A donor in a flat parabolic wire

The confinement has ω_x = 2. In effective atomic units and without spin, H = ½p² + 2x² − 1/r. Enclose E, the second level with odd parity under x → −x and even parity under y → −y, in the 2D continuum.

Bounds, including intermediate ones, are rounded outwards (lower ones down, upper ones up). Gaps and percentages come from the printed numbers.

Expanded, H = H₀ − 1/r with H₀ = ½p² + 2x². Its normal modes have Ω = 2 along x, with one quantum of 2 for the odd parity, and motion along y is free. So its spectrum in the sector starts at E₀ = 3.

Dropping the harmonic terms leaves the Coulomb level n = 5/2, so E ≥ −2/25. Giving 0.105p² to the attraction puts its level n = 5/2 at −0.08/0.21. Then H₀ − 0.105p² starts at 3·√0.79 ≥ 2.6664. Together, E ≥ 2.2854.

To prove E ≥ ε, show that H − ε has at most one negative eigenvalue. For a share t of the kinetic energy, write H − ε = [t(p² + λ²)/2 − 1/r] + W. The bracket is diagonal in the Sturmians, which are Coulomb functions with the common exponent λ and ⟨1/r⟩ = 1. Its entries are tλn − 1, with n = radial nodes + |m| + ½, so only the first few are negative. If W ≥ 0, then W ≥ WP(PWP)⁻¹PW for any projector P (Aronszajn), and with P on a few Sturmians that leaves a finite matrix. For one function φ, with w = ⟨s, Wφ⟩ on each Sturmian s, the determinant changes sign, so that one negative eigenvalue is lifted, if ⟨φ, Wφ⟩ + Σw²/(tλn − 1) < 0. Sturmians left out of a table have w = 0.

Take t = 0.1, λ = 3 and ε = 2.39. Then H₀ − 0.05p² starts at 3·√0.9 ≥ 2.8460. That is at least ε + tλ²/2 = 2.84, so W ≥ 0. For the single Sturmian φ with n, abs(m) = 5/2, 1,
  Wφ = [6.75/r − 6.89 + 2x²]φ.
The table has each operator's element between s and φ at λ = 1. By scaling, w is their sum with the weights −6.89/3 ≈ −2.2967 and 2/3³ ≈ 0.074074, plus 6.75 for s = φ.
s (n, abs(m)) | overlap | x² | w | tλn − 1 | w²/(tλn − 1)
3/2, 1 | −√3/2 | −45√3/8 | 1.267 | −0.55 | −2.919
5/2, 1 | 5/2 | 225/8 | 3.092 | −0.25 | −38.24
7/2, 1 | −√2 | −405√2/16 | 0.5964 | 0.05 | 7.114
7/2, 3 | 0 | −35√30/16 | −0.8875 | 0.05 | 15.75
9/2, 1 | 0 | 63√30/16 | 1.598 | 0.35 | 7.296
9/2, 3 | 0 | 13√210/16 | 0.8722 | 0.35 | 2.174
11/2, 1 | 0 | −9√5/4 | −0.3727 | 0.65 | 0.2137
11/2, 3 | 0 | −√210/4 | −0.2684 | 0.65 | 0.1108
The last column and ⟨φ, Wφ⟩ = 3.092 add up to −5.4 < 0. That lifts one of the two negative eigenvalues, so E ≥ 2.39.

Now P takes all Sturmians with n ≤ N. The upper bound is Rayleigh–Ritz's in the same shells, with its own λ, and both are checked in interval arithmetic.
N | functions | λ | t | lower | upper | gap/binding | seconds, given λ
5/2 | 2 | 2.1 | 0.14 | 2.47 | 7.3 | 28 | 0.009
7/2 | 4 | 1.7 | 0.16 | 2.51 | 4.5 | 12 | 0.01
11/2 | 9 | 3 | 0.058 | 2.65 | 3.55 | 5.3 | 0.01
15/2 | 16 | 3 | 0.047 | 2.71 | 3.22 | 3.0 | 0.01
21/2 | 30 | 3 | 0.036 | 2.783 | 3.05 | 1.6 | 0.01
29/2 | 56 | 3 | 0.0325 | 2.804 | 2.914 | 0.65 | 0.03
41/2 | 110 | 3 | 0.0312 | 2.812 | 2.854 | 0.25 | 0.05
57/2 | 210 | 4 | 0.0187 | 2.8211 | 2.8346 | 0.079 | 0.1
81/2 | 420 | 4 | 0.018 | 2.8276 | 2.82990 | 0.013 | 0.3
103/2 | 676 | 5 | 0.0121 | 2.82913 | 2.82948 | 0.0021 | 2
The binding energy obeys 0.17052 ≤ E₀ − E ≤ 0.17087, and relative gaps use its lower end. The earlier lower bounds fall short of the best upper one by 1710% (free atom), 319% (shared kinetic energy) and 258% (one-function projection).

Keeping only the lowest angular momenta, at N = 57/2 and the same λ, with t searched afresh:
max abs(m) | its weight in ψ at N = 103/2 (uncertified) | lower | upper
1 | 0.0621 | 2.39 | 5.9
3 | 0.1986 | 2.60 | 4.2
5 | 0.2362 | 2.69 | 3.47
7 | 0.1859 | 2.752 | 3.19
9 | 0.1253 | 2.787 | 3.04

The best Ritz function's moments (uncertified) are ⟨1/r⟩ ≈ 0.293, ⟨x²⟩ ≈ 0.744 and ⟨y²⟩ ≈ 22.1.

Other levels, bounded the same way:
sector | level | lower | upper | level − E ≥ | ≤
even in x, even in y | 1 | −1.71715 | −1.71687 | −4.54663 | −4.54600
even in x, odd in y | 1 | 0.61534 | 0.61536 | −2.21414 | −2.21377
odd in x, odd in y | 1 | 2.69364 | 2.69369 | −0.13584 | −0.13544
odd in x, even in y | 1 | 2.05495 | 2.05496 | −0.77453 | −0.77417

Varying a factor on the confining frequencies:
factor | E₀ | binding at least | at most
0.3 | 0.9 | 0.14175 | 0.14177
0.7 | 2.1 | 0.16184 | 0.16243
1 | 3 | 0.17052 | 0.17087
1.4 | 4.2 | 0.1770 | 0.1830